First hole band in a continuum model of twisted bilayer MoTe₂ at 3.7°, with a 40 meV bias

Take a moiré period of 5.5 nm and a mass of 0.6 mₑ, rounded so that a wave p = (h, j), in reciprocal vectors 60° apart, costs 110|p|² = 110(h² + hj + j²) meV. Summing over g = (1, 0), (−1, 1), (0, −1), and with illustrative couplings, one valley's holes see −22 Σ cos(g·r + 50°) + 20 in layer 1 and −22 Σ cos(g·r − 50°) − 20 in layer 2. Tunnelling out of layer 2 multiplies by −18 Σ exp(iq·r), over q = (−1/3, −1/3), (2/3, −1/3), (−1/3, 2/3). Bloch vector k has p = k + G + K in layer 1 and k + G − K in layer 2, with K = (1/3, 1/3). G is any reciprocal vector. With bands E₁(k) ≤ E₂(k) ≤ …, bound the first one's width W and the gap Δ = min E₂ − max E₁, and test whether the band is topological.

Bounds not marked as approximate are rounded outwards (lower ones down, upper ones up), scaled squared distances up and margins down. Percentages and bounds on W and Δ come from the printed numbers.

The potential is at least −62.5 and the tunnelling at most 54 in norm, so H ≥ 110|p|² − 116.5. Using that on the waves beyond a cutoff, in the Schur complement, gives a lower matrix to set against Ritz's. At Γ and ±K, combine each wave with its turns by 120°, which takes (1, 0) to (−1, 1), and by 240°, weighted by 1, ωᵐ and ω²ᵐ, with ω = exp(2πi/3). H conserves this rotation index m, and the waves with |p|² ≤ 1/3 give these small matrices:

k | m | layer: diagonal entry | size of coupling | lowest level ≤ | with more waves
Γ | 0 | 1: 110/3 + 20 − 22 cos 50° ≈ 42.53; 2: 110/3 − 20 − 22 cos 50° ≈ 2.53 | 36 | −18.6 | [−25.8, −25.7]
Γ | 1 | 1: 110/3 + 20 − 22 cos 170° ≈ 78.33; 2: 110/3 − 20 − 22 cos 170° ≈ 38.33 | 18 | 31.5 | [19.0, 19.1]
Γ | 2 | 1: 110/3 + 20 − 22 cos 290° ≈ 49.14; 2: 110/3 − 20 − 22 cos 290° ≈ 9.14 | 18 | 2.3 | [−0.3, −0.2]
K | 0 | 1: 110/3 + 20 − 22 cos 50° ≈ 42.53; 2: −20 | 18√3 | −32.8 | [−41.3, −41.2]
K | 1 | 1: 110/3 + 20 − 22 cos 290° ≈ 49.14 | – | 49.2 | [35.0, 35.1]
K | 2 | 1: 110/3 + 20 − 22 cos 170° ≈ 78.33 | – | 78.4 | [45.4, 45.5]
−K | 0 | 1: 20; 2: 110/3 − 20 − 22 cos 50° ≈ 2.53 | 18√3 | −21.1 | [−30.8, −30.7]
−K | 1 | 2: 110/3 − 20 − 22 cos 290° ≈ 9.14 | – | 9.2 | [2.6, 2.7]
−K | 2 | 2: 110/3 − 20 − 22 cos 170° ≈ 38.33 | – | 38.4 | [23.6, 23.7]

In the whole zone |k| ≤ 1/√3, and one lower matrix serves for all levels below 37 if the omitted waves lie higher:

waves | omitted waves at least | upper − lower for E₁ and E₂ at the corners
24 | 110(√(13/3) − 1/√3)² − 116.5 ≈ 132 | up to about 2.5
42 | 110(√(19/3) − 1/√3)² − 116.5 ≈ 297 | up to about 0.047
72 | 110(√(31/3) − 1/√3)² − 116.5 ≈ 649 | up to about 0.00011

The rotations and a mirror with complex conjugation leave 1/6 of the zone, a triangle with corners Γ = (0, 0), K′ = (2/3, −1/3) and K = (1/3, 1/3) (K′ is equivalent to −K). Cut it into cells, and let μ ≤ E₁ be the lower matrix's least eigenvalue. For any point c, μ − 110|k − c|² is concave in k, so its least value at the corners bounds the whole cell. With rounded entries, four triangles give E₁ ≥ −44.0:

corners | μ there | c | 110 × squared distance to c | least difference
Γ, (1/3, −1/6), (1/6, 1/6) | −25.8, −30.3, −35.1 | (0.21, 0.09) | 7.9, 5.5, 0.5 | −35.8
(1/6, 1/6), (1/3, −1/6), K | −35.1, −30.3, −41.3 | (0.33, 0.18) | 3.2, 13.1, 2.7 | −44.0
(1/3, −1/6), (1/2, 0), K | −30.3, −36.0, −41.3 | (0.33, 0.18) | 13.1, 3.4, 2.7 | −44.0
(1/3, −1/6), K′, (1/2, 0) | −30.3, −30.8, −36.0 | (0.51, −0.07) | 6.4, 5.8, 0.5 | −36.7

From above, freeze each cell's lowest state at its centre. Its energy is convex in k, so the corners prove E₁ ≤ −21.0:

corners | frozen state's energy there
Γ, (1/6, −1/12), (1/6, 1/6) | −22.0, −25.7, −30.4
(1/6, −1/12), (1/3, −1/6), (1/6, 1/6) | −25.8, −27.6, −30.4
(1/6, 1/6), (1/3, −1/6), K | −34.6, −21.4, −38.2
(1/3, −1/6), K′, K | −25.4, −21.0, −31.1

E₂ is bounded from below like E₁, after adding to the lower matrix a large multiple of the projector on the centre's lowest state, which has rank one. Conversely, E₁ ≤ −41.278 at K, E₁ ≥ −25.749 at Γ and E₂ ≤ −0.275 at Γ, so Δ ≤ 25.474 and W ≥ 15.529. The slack is the distance to that, as a share of it. Now bisect the worst cell repeatedly, each half keeping its parent's bound if that is better. Here the corner values and distances aren't rounded.

triangles, at most | min E₁ ≥ | max E₁ ≤ | min E₂ ≥ | W ≤ | slack | time
4 | −43.8 | −21.0 | −5.6 | 22.8 | 47% | 0.2 s
16 | −41.29 | −25.63 | −1.40 | 15.66 | 0.84% | 0.7 s
64 | −41.289 | −25.748 | −0.276 | 15.541 | 0.077% | 2.0 s

So 15.529 ≤ W ≤ 15.541 and 25.472 ≤ Δ ≤ 25.474 meV. The band is isolated, with Δ/W ≥ 1.6, and has m = 0, 0 and 0 at Γ, K and −K. Up to sign, their sum is the Chern number modulo 3, so that is a multiple of 3, perhaps zero.

As the bias (half of which is added to layer 1, and half taken from the last layer) varies from its 40 meV, these are the lowest state's m and the least margin by which it lies below the next:

bias | Γ | K | −K
0 | 0, by 30 | 0, by 51 | 0, by 51
5 | 0, by 29 | 0, by 54 | 0, by 48
15 | 0, by 29 | 0, by 60 | 0, by 43
40 | 0, by 25 | 0, by 76 | 0, by 33
80 | 0, by 20 | 0, by 87 | 0, by 23